A static Holstein distortion of the t–J model on the cross-linked ladder at n = 1/4

Spin-½ electrons move on an infinite one-dimensional lattice with sites A, B, C and D in each cell, and the operators c are projected so that no site is doubly occupied. Each cell's bonds, with the far end's cell offset in brackets, are of three types:
  α (legs): A–C, B–D, C–A(1), D–B(1), with t = 1, J = 1
  β (rungs): A–B, C–D, with t = 1, J = 1
  γ (diagonals): A–D, B–C, C–B(1), D–A(1), with t = −0.3, J = 0.09
Each site has five bonds.

  H = Σ_bonds [−t T_ij + J(S_i·S_j − (1/4) n_i n_j)],

with T_ij = Σ_σ (c†_iσ c_jσ + h.c.), n_i = n_i↑ + n_i↓ and S_i the spin at i. There are n = 1/4 electrons per site, or 1 per cell, and e is the ground-state energy per site. A static distortion adds u n_i to H on A and B, and subtracts it on C and D, at an elastic cost Ku² per site, with |u| ≤ 4. For which K does the minimum of Φ = e(u) + Ku² provably lie at u ≠ 0, and where?

Bounds on e, Φ and |u| are rounded outwards (lower ones down, upper ones up), and the limits on K down; a tiny safety margin can shift even round values. Gaps come from the printed numbers.

Lower bounds come from Anderson's argument. In a symmetry-averaged state equivalent terms have equal means, so one cell of H − μ Σ n_i has the same mean as any cluster operator h with the same total coefficient for each type of term. That mean is at least the lowest level of h over all particle numbers. All sites are equivalent. At u ≠ 0 only the symmetries that keep the distortion count, so some types split. The coefficients are optimized on the sites A0 B0 C0 D0 A1, and then on A0 B0 C0 D0 A1 B1 C1 D1 A2 B2, in 3 s a point. Sites are named by position, so B1 is site B of cell 1. Upper bounds are from matrix-product states of bond dimension up to 56. The gap between the two is given relative to the energy 0.5222 that the undistorted trial state gains over uncorrelated sites, filled at random. At u = 0 these have energy −0.0248.

At u = 0, with sites numbered from 1 as listed, the coefficients on five sites, at μ = −2.24, round to
  h = −2.18 T_13 − 1.27 T_24 − 0.55 T_35 − 0.44 T_12 − 1.56 T_34 + 1.12 T_14 + 0.68 T_23 − 0.6 T_45 + 2.55 S_1·S_3 + 1.34 S_2·S_4 + 0.11 S_3·S_5 + 0.39 S_1·S_2 + 1.61 S_3·S_4 − 0.24 S_1·S_4 − 0.13 S_2·S_3 + 0.73 S_4·S_5 − 1.96 n_1 n_3 − 0.34 n_2 n_4 + 1.3 n_3 n_5 + 0.57 n_1 n_2 − 1.07 n_3 n_4 + 0.45 n_1 n_4 + 0.3 n_2 n_3 − 0.84 n_4 n_5 + 1.44 n_1 + 0.88 n_2 + 3.38 n_3 + 2.3 n_4 + 0.96 n_5.
With 0, 1, 2, … electrons the lowest levels are about 0.00, −0.130, −0.134, 0.34, 1.57, 4.07. The proved minimum gives e ≥ [−0.1344 − 2.24]/4 = −0.5936. A separate certificate, not shown, has less rounded coefficients, and its own minimum over all particle numbers gives −0.5927.

At u = 2, the coefficients on five sites, at μ = −2.98, round to
  h = −1.35 T_13 − 1.34 T_24 − 1.31 T_35 − T_12 − T_34 + 0.51 T_14 + 0.5 T_23 + 0.19 T_45 + 1.32 S_1·S_3 + 1.33 S_2·S_4 + 1.35 S_3·S_5 + S_1·S_2 + S_3·S_4 + 0.08 S_1·S_4 + 0.1 S_2·S_3 + 0.18 S_4·S_5 − 0.32 n_1 n_3 − 0.32 n_2 n_4 − 0.36 n_3 n_5 − 0.25 n_1 n_2 − 0.25 n_3 n_4 + 0.03 n_1 n_4 − 0.12 n_4 n_5 + 3.34 n_1 + 3.37 n_2 + 3.25 n_5 + 1.21 n_3 + 0.75 n_4.
The levels are about 0.00, −0.442, −0.445, 1.87, 4.29, 7.73. The proved minimum gives e ≥ [−0.4450 − 2.98]/4 ≥ −0.8563. A separate certificate with less rounded coefficients gives −0.8556.

The table's other lower bounds, including all those on 10 sites, come from separate certificates that are not shown. Unless stated otherwise, what follows uses the better lower bound in each row.
u | lower bound, 5 sites | lower bound, 10 sites | upper bound | gap
0 | −0.5927 | −0.5632 | −0.5470 | 3.1%
0.25 | −0.5992 | −0.5699 | – | –
0.5 | −0.6152 | −0.5863 | −0.5683 | 3.4%
1 | −0.6736 | −0.6448 | −0.6285 | 3.1%
1.5 | −0.7572 | −0.7286 | −0.7158 | 2.5%
2 | −0.8556 | −0.8279 | −0.8184 | 1.8%
2.5 | −0.9626 | −0.9362 | −0.9293 | 1.3%
3 | −1.0746 | −1.0500 | −1.0448 | 1.0%
4 | −1.3074 | −1.2861 | – | –

The lattice distorts if some trial state has Φ below the lower bound at u = 0:
  u = 0.5: (−0.5632 + 0.5683)/0.5² proves it for K < 0.020
  u = 1: (−0.5632 + 0.6285)/1² proves it for K < 0.065
  u = 1.5: (−0.5632 + 0.7158)/1.5² proves it for K < 0.067
  u = 2: (−0.5632 + 0.8184)/2² proves it for K < 0.063
  u = 2.5: (−0.5632 + 0.9293)/2.5² proves it for K < 0.058
  u = 3: (−0.5632 + 1.0448)/3² proves it for K < 0.053
So u ≠ 0 for every K < 0.067. The bound from five sites would reach K < 0.056. If the trial energy at u = 0 were exact, the limit would be 0.085.

A symmetry reverses u, and e is concave in u since H is linear in it. So between grid points e lies above the chords of the lower bounds. At K = 0.054 the best trial state has Φ ≤ −0.8184 + 0.054 × 2² ≤ −0.6024.
range of u | slope of the chord | Φ is at least | verdict
0 to 0.25 | −0.0268 | −0.5666 | excluded
0.25 to 0.5 | −0.0656 | −0.5728 | excluded
0.5 to 1 | −0.117 | −0.5908 | excluded
1 to 1.5 | −0.1676 | −0.6071 | possible
1.5 to 2 | −0.1986 | −0.6134 | possible
2 to 2.5 | −0.2166 | −0.6120 | possible
2.5 to 3 | −0.2276 | −0.5987 | excluded
3 to 4 | −0.2361 | −0.5640 | excluded
Solving for the crossings, and rounding outwards, leaves 1.25 ≤ |u| ≤ 2.43.

At K = 0.037, u = 3 gives Φ ≤ −0.7118, which leaves 2.69 ≤ |u| ≤ 3.62. At K = 0.1, u = 0 gives Φ ≤ −0.5470, which leaves |u| ≤ 0.98. At K = 0.3, u = 0 gives Φ ≤ −0.5470, which leaves |u| ≤ 0.3.